Two electrons in a prolate quantum dot

Two electrons in a trap with frequencies 2, 2 and 1 have the relative Hamiltonian H = p² + ¼[4(x² + y²) + z²] + λ/r on ℝ³, in oscillator units, with λ = 6. E₁ ≤ E₂ ≤ … are its singlet levels that are even in z, with angular momentum 0 about that axis.

Bounds, including ρ, are rounded outwards (lower ones down, upper ones up). Gaps come from the printed numbers.

At λ = 0, the levels (i + ½) + 2(j + 1), with i even and j = 0, 2, …, begin with 2.5 at (0, 0), 4.5 at (2, 0), 6.5 at (0, 2), 6.5 at (4, 0), 8.5 at (2, 2), 8.5 at (6, 0) and 10.5 at (0, 4). The tangent 6/r ≥ 9/2.33 − 3r²/2.33³ takes 0.948666 off each squared trap frequency, leaving modes 0.22657 and 1.74681. So E₁ ≥ 5.722 from 3.86266 + 0.5 × 0.22657 + 1 × 1.74681 and E₂ ≥ 6.175 from 3.86266 + 2.5 × 0.22657 + 1 × 1.74681.

Trial functions are rᵏ Y(l, m = 0) exp(−0.35r²), with θ the angle from the z axis and |l| ≤ k ≤ D. H sends rᵏ to [l(l + 1) − k(k + 1)]rᵏ⁻² + λrᵏ⁻¹ + (1.4k + 2.1)rᵏ + (0.51 − 0.75 cos²θ)rᵏ⁺², and between l = 0, 2 and 4, cos²θ has diagonal 1/3, 11/21, 39/77 and couplings √(4/45) and √(16/245).

Levels rise with λ, and if Eₙ₊₁ ≥ ρ, a state with mean η < ρ and variance σ² proves Eₙ ≥ η − σ²/(ρ − η). So start from E₇ ≥ 10.5, and raise λ while the Ritz value of E₆ (D = 28) stays under that.
λ | Ritz values just below η | η − σ²/(ρ − η) | from here on
3.8 | 6.63, 8.14, 9.00, 9.89 | 10.4185 − (8.5×10⁻¹¹)/(10.5 − 10.4185) | E₆ ≥ 10.418
5.1 | 6.02, 7.32, 8.69, 9.67 | 10.3585 − (8.8×10⁻¹¹)/(10.418 − 10.3585) | E₅ ≥ 10.358
6 | 6.45, 7.78, 9.06 | 10.0901 − (9.4×10⁻¹²)/(10.358 − 10.0901) | E₄ ≥ 10.09

At λ = 6, take ρ = 10.09. On the lowest three Ritz vectors, each negative eigenvalue μ of H − ρ against (H − ρ)² gives one of Lehmann's lower bounds ρ + 1/μ, from E₃ down. E₁'s gap is relative to its Coulomb shift 3.95.
D | functions | E₃ | E₂ | E₁ | σ² for E₁ | gap | time
4 | 9 | [7.97, 9.81] | [6.49, 8.02] | [3.58, 6.50] | 0.19 | 74% | 8 ms
6 | 16 | [8.40, 9.28] | [7.59, 7.83] | [6.439, 6.453] | 0.032 | 0.35% | 10 ms
8 | 25 | [8.84, 9.11] | [7.762, 7.786] | [6.4474, 6.4485] | 0.0034 | 0.028% | 20 ms
12 | 49 | [9.0583, 9.0646] | [7.78009, 7.78030] | [6.4481350, 6.4481403] | 1.9×10⁻⁵ | 0.00013% | 30 ms
16 | 81 | [9.063990, 9.064041] | [7.7802625, 7.7802637] | [6.448139038, 6.448139057] | 6.4×10⁻⁸ | 4.8×10⁻⁷% | 50 ms
Neither 4.5 nor 6.175 could have served as Temple's ρ for E₁. E₁'s trial state has weights 0.5466, 0.3925, 0.0557, 0.0048, 0.0003 in l = 0, 2, 4, 6, 8, and under 0.0001 in each other l.